Temple and Lehmann bounds for the Debye-screened Cornell potential for bottom–charm mesons in the p wave

In the continuum in three dimensions, H = −0.4∇² + V(r), in GeV and GeV⁻¹, for a reduced mass of 1.25, with V(r) = −0.5e^(−0.1r)/r + 2(1 − e^(−0.1r)). Bound the lowest level E with ℓ = 1, using N-term polynomials in r times r² e^(−0.9r) or in r² times r² e^(−0.15r²) as reduced radial functions. Errors are relative to the binding energy below V(∞) = 2.

Bounds are rounded outwards (lower ones down, upper ones up), and Temple's parameter ρ is rounded down. Errors and the gap come from the printed numbers.

Temple's bound, E ≥ ⟨H⟩ − σ²/(ρ − ⟨H⟩) with σ² = ⟨H²⟩ − ⟨H⟩², follows from (H − E)(H − ρ) ≥ 0. It needs a ρ above ⟨H⟩ and no higher than the rest of this sector's spectrum. Interval arithmetic shows V + 0.8/r² ≥ 1.1728 + 0.017324244/sinh²(0.21r) − 1.099291284 sech²(0.21r). That Pöschl–Teller potential, a constant plus 0.4[α²s(s − 1)/sinh²(αr) − α²b(b + 1) sech²(αr)] with α = 0.21, s = 1.61 and b = 7.41, adds 0.4[−α²(b − s − 2n)²] to that constant for n nodes. It therefore has its second level at 1.1728 + 0.4[−(0.21·3.8)²] ≈ 0.9181, so take ρ = 0.91. For reference, node counting gives 0.60387422 < E < 0.60387424. The tables give the N-term Ritz upper bound, that state's variance and Temple bound, and Lehmann's lower bound. Brackets give errors from the middle of the node count's interval.

For u = r² e^(−0.9r), Hu/u = 1.44/r + 1.676 − 0.5e^(−0.1r)/r − 2e^(−0.1r). ⟨1/r⟩ = 9/20 = 0.45, ⟨e^(−0.1r)/r⟩ = 236196/651605 ≈ 0.36248341 and ⟨e^(−0.1r)⟩ = 1889568/2476099 ≈ 0.76312296, so ⟨H⟩ ≈ 0.6165124. The square is 2.0736/r² + 4.82688/r + 2.808976 − 1.44e^(−0.1r)/r² − 7.436e^(−0.1r)/r − 6.704e^(−0.1r) + 0.25e^(−0.2r)/r² + 2e^(−0.2r)/r + 4e^(−0.2r), so ⟨H²⟩ ≈ 0.559872 + 2.172096 + 2.808976 − 0.330585 − 2.695427 − 5.115976 + 0.049208 + 0.590490 + 2.361960 ≈ 0.400614 and σ² ≈ 0.020526. Temple subtracts 0.020526/0.29349 ≈ 0.06994.
With u normalized and ru added, the matrices of 1, H and H² are S ≈ [[1, 2.77778], [2.77778, 9.25926]], H ≈ [[0.616512, 1.69756], [1.69756, 6.23093]] and G ≈ [[0.400614, 1.02144], [1.02144, 4.40281]]. From the unrounded entries, Ritz's equation is λ² − 1.62551λ + 0.621912 ≈ 0. Lehmann's bound, the best Temple bound in the span, is the root below ρ of det(G − ρH − λ(H − ρS)), here λ² − 3.21599λ + 1.56641 ≈ 0.
N | Ritz | its σ² | its Temple bound | Lehmann
1 | 0.617 (0.94%) | 0.02053 | 0.546 (4.1%) | 0.546 (4.1%)
2 | 0.6162 (0.88%) | 0.0172 | 0.557 (3.4%) | 0.5984 (0.39%)
3 | 0.60531 (0.10%) | 0.001195 | 0.6013 (0.18%) | 0.60304 (0.060%)
4 | 0.60405 (0.013%) | 0.000833 | 0.6013 (0.18%) | 0.60310 (0.055%)
6 | 0.603897 (0.0016%) | 0.0000497 | 0.60373 (0.010%) | 0.603815 (0.0042%)
8 | 0.6038753 (0.000077%) | 8.93×10⁻⁶ | 0.603846 (0.0020%) | 0.6038650 (0.00066%)
At N = 8 (0.1 s), the Ritz state's innermost 1% of probability carries 80% of σ², and its outermost 1% carries 4%. The node count's ρ = 0.933 would take Lehmann's bound to 0.6038689 (0.00038%).

For u = r² e^(−0.15r²), Hu/u = 2.6 − 0.036r² − 0.5e^(−0.1r)/r − 2e^(−0.1r). ⟨r²⟩ = 25/3 ≈ 8.333333, ⟨e^(−0.1r)/r⟩ ≈ 0.3244780 and ⟨e^(−0.1r)⟩ ≈ 0.7627812, so ⟨H⟩ ≈ 0.6121986. The square is 6.76 − 0.1872r² + 0.001296r⁴ − 2.6e^(−0.1r)/r − 10.4e^(−0.1r) + 0.036r e^(−0.1r) + 0.144r²e^(−0.1r) + 0.25e^(−0.2r)/r² + 2e^(−0.2r)/r + 4e^(−0.2r), so ⟨H²⟩ ≈ 6.760000 − 1.560000 + 0.126000 − 0.843643 − 7.932925 + 0.073298 + 0.866472 + 0.033606 + 0.514905 + 2.345180 ≈ 0.382893 and σ² ≈ 0.008106. Temple subtracts 0.008106/0.2978 ≈ 0.02722.
Adding r²u gives S ≈ [[1, 8.33333], [8.33333, 97.2222]], H ≈ [[0.612199, 5.1143], [5.1143, 69.9843]] and G ≈ [[0.382893, 3.20193], [3.20193, 54.1161]]. From the unrounded entries, Ritz's equation is λ² − 1.59355λ + 0.600774 ≈ 0. Lehmann's is λ² − 1.86306λ + 0.747755 ≈ 0.
N | Ritz | its σ² | its Temple bound | Lehmann
1 | 0.6122 (0.60%) | 0.00811 | 0.584 (1.4%) | 0.584 (1.4%)
2 | 0.6122 (0.60%) | 0.00812 | 0.584 (1.4%) | 0.585 (1.4%)
3 | 0.6057 (0.13%) | 0.00364 | 0.593 (0.78%) | 0.5966 (0.52%)
4 | 0.60522 (0.096%) | 0.00315 | 0.5948 (0.65%) | 0.5966 (0.52%)
6 | 0.60435 (0.034%) | 0.00180 | 0.5984 (0.39%) | 0.5996 (0.31%)
8 | 0.60411 (0.017%) | 0.00121 | 0.6001 (0.27%) | 0.6008 (0.22%)
At N = 8 (2.7 s), the Ritz state's innermost 1% of probability carries 71% of σ², and its outermost 1% carries 3%.

With ρ = 0.91, the tables give at best 0.6038650 ≤ E ≤ 0.6038753, a gap of 0.00074%.